Anisotropic three-photon Rabi model with a Kerr term: which of two sectors lies lower

A doublet (σz = ±1, σ₊ = σ₋† = |↑⟩⟨↓|) couples to an untruncated oscillator a. In units of a's quantum,
H = a†a + 2.5σz + 0.1a†²a² + 0.2(a³σ₊ + a†³σ₋) + 0.02(a†³σ₊ + a³σ₋).
E₁ is the lowest energy among the states that H connects to |0,↓⟩ (no quanta), and E₂ the same for |1,↓⟩. Enclose E₂ − E₁.

Bounds are rounded outwards (lower ones down, upper ones up), and pivots are rounded down. Gaps come from the printed numbers.

First sector. a³σ₊ annihilates |0,↓⟩, and a†³σ₊ and a†³σ₋ alternately generate |0,↓⟩, |3,↑⟩, |6,↓⟩, |9,↑⟩, |12,↓⟩, …. In this chain d(n) = ⟨n|H|n⟩ and β(n) = ⟨n−1|H|n⟩², counting sites from 0.
|6j,↓⟩: d(2j) = 6j − 2.5 + 0.1(6j)(6j−1) = 3.6j² + 5.4j − 2.5, β(2j) = 0.04(6j)(6j−1)(6j−2).
|6j+3,↑⟩: d(2j+1) = (6j+3) + 2.5 + 0.1(6j+3)(6j+2) = 3.6j² + 9j + 6.1, β(2j+1) = 0.0004(6j+3)(6j+2)(6j+1).
Thus d = −2.5, 6.1, 6.5, 18.7, 22.7, 38.5, 46.1, 65.5, … and β = 0, 0.0024, 4.8, 0.2016, 52.8, 1.092, 195.84, 3.192, ….

Second sector. a³σ₊ annihilates |1,↓⟩, and a†³σ₊ and a†³σ₋ alternately generate |1,↓⟩, |4,↑⟩, |7,↓⟩, |10,↑⟩, |13,↓⟩, ….
|6j+1,↓⟩: d(2j) = (6j+1) − 2.5 + 0.1(6j+1)(6j) = 3.6j² + 6.6j − 1.5, β(2j) = 0.04(6j+1)(6j)(6j−1).
|6j+4,↑⟩: d(2j+1) = (6j+4) + 2.5 + 0.1(6j+4)(6j+3) = 3.6j² + 10.2j + 7.7, β(2j+1) = 0.0004(6j+4)(6j+3)(6j+2).
Thus d = −1.5, 7.7, 8.7, 21.5, 26.1, 42.5, 50.7, 70.7, … and β = 0, 0.0096, 8.4, 0.288, 68.64, 1.344, 232.56, 3.696, ….

In the first sector, ψ = (100, −1) has Σψ² = 10001 and Σdψ² = −25000 + 6.1 = −24993.9, and the links subtract 2(100√0.0024) ≥ 9, so ⟨H⟩ ≤ (−24993.9 − 9)/10001 ≤ −2.5. For any weight q > 0, a link can lower the energy by at most qψ(n)² + (β/q)ψ(n−1)², by a completed square. So H ≥ diag R, with R(n) = d(n) − q(n) − β(n+1)/q(n+1) and q(0) = 0. In the second sector, q(2j) = 0.1(6j+1)(6j) and q(2j+1) = 0.1(6j+4)(6j+3) give
R(2j) = 3.6j² + 6.6j − 1.5 − 0.1(6j+1)(6j) − 0.004(6j+2) = 5.976j − 1.508,
R(2j+1) = 3.6j² + 10.2j + 7.7 − 0.1(6j+4)(6j+3) − 0.4(6j+5) = 3.6j + 4.5.
Beyond site 3, R(n) ≥ R(4) = 10.444 ≥ x = −1.503, so there the pivots of H − x, eliminated inwards by p(n) = d(n) − x − β(n+1)/p(n+1), are at least q(n). From q(4) = 15.6, rounding down:
p(3): 23.003 − 68.64/15.6 → 18.603
p(2): 10.203 − 0.288/18.603 → 10.187
p(1): 9.203 − 8.4/10.187 → 8.378
p(0): 0.003 − 0.0096/8.378 → 0.001
All are positive, so E₂ ≥ −1.503 > −2.5 ≥ E₁.

Conversely, for E₂, ψ = (50, −1) has Σψ² = 2501 and Σdψ² = −3750 + 7.7 = −3742.3, and the links subtract 2(50√0.0096) ≥ 9.7, so ⟨H⟩ ≤ (−3742.3 − 9.7)/2501 ≤ −1.5. For E₁, q(2j) = 0.1(6j)(6j−1) and q(2j+1) = 0.1(6j+3)(6j+2) give
R(2j) = 3.6j² + 5.4j − 2.5 − 0.1(6j)(6j−1) − 0.004(6j+1) = 5.976j − 2.504,
R(2j+1) = 3.6j² + 9j + 6.1 − 0.1(6j+3)(6j+2) − 0.4(6j+4) = 3.6j + 3.9.
Beyond site 3, R(n) ≥ R(4) = 9.448 ≥ x = −2.502, and from q(4) = 13.2:
p(3): 21.202 − 52.8/13.2 → 17.202
p(2): 9.002 − 0.2016/17.202 → 8.99
p(1): 8.602 − 4.8/8.99 → 8.068
p(0): 0.002 − 0.0024/8.068 → 0.001
Hence 0.997 ≤ E₂ − E₁ ≤ −1.5 + 2.502 = 1.002.

With more digits, and the two gaps' sum relative to the splitting of about 0.999:
last site kept | E₁ | E₂ | both gaps/splitting | decided | time
1 | [−2.500343, −2.500279] | [−1.50134, −1.50104] | 3.6e-4 | yes | 10 ms
2 | [−2.500297571, −2.500297509] | [−1.50114626, −1.50114589] | 4.3e-7 | yes | 10 ms
3 | [−2.5002975347, −2.5002975298] | [−1.501146070, −1.501146036] | 3.9e-8 | yes | 10 ms
So 0.999151459 ≤ E₂ − E₁ ≤ 0.999151499 from the last row, against 1 without the coupling. The last row's upper states have ⟨a†a⟩ ≈ 1.24e-4 and ⟨σz⟩ ≈ −1.000, against ⟨a†a⟩ ≈ 1.00 and ⟨σz⟩ ≈ −1.000 (uncertified).

With the couplings scaled by λ:
λ | E₂ − E₁
0.25 | [0.9999, 1.0000]
0.5 | [0.9998, 0.9999]
0.75 | [0.9995, 0.9996]
1 | [0.9991, 0.9992]
1.25 | [0.9985, 0.9986]
1.5 | [0.9977, 0.9978]
2 | [0.9949, 0.9950]